Local-energy lower bounds in the M = 0⁻ sector of charges −3, −1, +5 with masses 1, 1, ∞ in a plane

Particles 1, 2 and 3 have charges −3, −1, +5 and masses 1, 1, ∞, and move in a continuous plane, with 1/r potentials. With ħ = 1,
H = p₁²/2 + p₂²/2 − 15/r₁ − 5/r₂ + 3/r₁₂,
where r₁ and r₂ are measured from particle 3.
The M = 0⁻ sector has angular momentum 0 and odd parity under reflection. It has no s orbitals, so its continuum starts at E∞ = −50, the 2p energy of the pair (1, 3). Bound the bottom E₁ of its spectrum from below without knowing any higher level, with gaps relative to the binding energy B = E∞ − E₁.

Bounds and the final range are rounded outwards (lower ends down, upper ends up). Gaps come from the printed numbers.

Barta's inequality. Every function of the sector is A times a function of r₁, r₂, r₁₂, with A = x₁y₂ − y₁x₂. Take φ = N exp(−S) with N = A, which needn't be normalizable. Writing ψ = φf gives ⟨H⟩ = ∫ |φ|² Σᵢ|∇ᵢf|²/(2mᵢ) + ⟨Hφ/φ⟩, so E₁ is at least the infimum of the local energy Hφ/φ = V + Σᵢ(ΔᵢS − |∇ᵢS|² + 2∇ᵢS·∇ᵢN/N)/(2mᵢ), as the kinetic energy annihilates N. The poles of the potential V cancel if S's slope in each distance is exactly that pair's reduced mass times its attraction, divided by ½ (in a plane) plus the order of N's zero where that pair meets, here 1 × 15/1.5, 1 × 5/1.5 and −0.5 × 3/1.5. That gives S₀ = 10r₁ + (10/3)r₂ − r₁₂ and, with θᵢ the angle at particle i,
Hφ/φ = −509/9 + 10 cos θ₁ + (10/3) cos θ₂.
This is least on a straight line, since a stationary triangle would need all three cosines' coefficients to share a strict sign. With particle 1, 2 or 3 in the middle it is −569/9, −449/9 or −389/9, so E₁ ≥ −569/9. Dropping the repulsion gives −500/9, which is better. From above, 140 Hylleraas terms give E₁ ≤ −50.9630, which sets the scale B ≈ 0.9630.

Cubic corrections. Take S = S₀ + P/(ℓ² + r₁² + r₂²) with ℓ = 0.3, where the cubic P leaves those slopes unchanged wherever two particles meet. Hφ/φ is concave in P, so the best P solves a convex problem. Its terms were dropped one at a time, always the one least missed on a sample of triangles. The table admits them in the reverse order, and gives the best bound so far:
term added | E₁ ≥ | gap/B
r₂(r₁² − r₁₂²) | −569/9 | 13
r₂² | −59.44 | 8.8
r₁³ | −57.93 | 7.2
r₁² | −55.68 | 4.9
r₁₂³ | −55.57 | 4.8
r₂³ | −54.35 | 3.5
[r₁r₂(r₁ + r₂ − r₁₂) + r₁₂(r₁² + r₂²)/2] | −53.39 | 2.5
r₁(r₂² − r₁₂²) | −52.25 | 1.3
r₁₂² | −52.12 | 1.2
r₁₂(r₁² − r₂²) | −52.1 | 1.2
With all the terms, ℓ = 0.1 gives −52.44, ℓ = 0.6 gives −52.49, ℓ = 1 gives −53.18 and ℓ = 3 gives −55.89.

Certificates. Clearing denominators turns Hφ/φ − E into a polynomial of degree 11, and its Bernstein coefficients are checked to be nonnegative on boxes of size and shape that cover all triangles, however large. With P's coefficients rounded, which can cost a little,
P = 0.086r₂² − 0.7r₂(r₁² − r₁₂²) proves E₁ ≥ −59.46;
P = 1.28r₁² + 1.11r₂² − 1.99r₁³ − 1.13r₂³ − 0.434r₁₂³ − 1.2r₂(r₁² − r₁₂²) proves E₁ ≥ −54.35;
P = 0.623r₁² + 0.466r₂² − 1.34r₁³ − 1.23r₂³ − 0.567r₁₂³ − 0.528r₁(r₂² − r₁₂²) − 1.17r₂(r₁² − r₁₂²) + 0.712[r₁r₂(r₁ + r₂ − r₁₂) + r₁₂(r₁² + r₂²)/2] proves E₁ ≥ −52.29. On a few triangles, the local energy of S₀ compares as follows with that for the last P, whose three parts use the unrounded slopes:
r₁, r₂, r₁₂ | Hφ/φ for S₀ | S's three slopes | V | terms linear in S | quadratic term | Hφ/φ
0.1, 0.2, 0.1 | −63.2 | 10.3, 3.43, −0.686 | −145.0 | 160.7 | −64.6 | −48.9
0.1, 0.2, 0.2 | −51.1 | 10.4, 3.63, −0.641 | −160.00 | 171.44 | −56.96 | −45.52
0.1, 0.2, 0.3 | −43.2 | 10.5, 4.02, −0.839 | −165.0 | 177.5 | −51.3 | −38.8
0.1, 0.5, 0.4 | −63.2 | 10.1, 2.45, −0.157 | −152.50 | 156.47 | −54.85 | −50.88
0.2, 0.1, 0.1 | −49.9 | 10.2, 3.50, −0.778 | −95.0 | 103.6 | −53.9 | −45.3
0.2, 0.3, 0.4 | −46.8 | 9.99, 3.36, −0.561 | −84.167 | 83.633 | −50.411 | −50.945
0.4, 0.5, 0.1 | −63.2 | 9.54, 2.59, −0.708 | −17.5 | 22.8 | −54.3 | −49.0
0.5, 0.2, 0.4 | −48.3 | 8.98, 3.40, −0.583 | −47.50 | 45.74 | −42.27 | −44.03

What holds the cubic bound down at ℓ = 0.3. The dual optimum (uncertified) is a distribution over the triangles where Hφ/φ is least. Each row merges nearby triangles and shows the heaviest:
weight | r₁, r₂, r₁₂
44% | 0.176, 0.507, 0.583
43% | infinitely large, as 0.06 : 0.99 : 1.00
6% | 0.200, 0.200, ≈ 0 (flat)
3% | ≈ 0, 0.505, 0.505 (flat)
3% | infinitely large, as 1.00 : 1.00 : ≈ 0 (flat)
1% | 0.314, ≈ 0, 0.314 (flat)
< 1% | all others

Higher degrees. Take S = S₀ + P/(ℓ² + r₁² + r₂²)ⁿ, with P of degree 2n + 1 and ℓ from a coarse scan:
n | coefficients | ℓ | E₁ ≥ | gap/B | seconds
1 | 10 | 0.3 | −52.1 | 1.2 | 2
2 | 40 | 0.4 | −51.0471 | 0.087 | 7
3 | 98 | 0.6 | −50.9774 | 0.015 | 50
So −50.9774 ≤ E₁ ≤ −50.9630. The binding energy lies between 0.9630 and 0.9774.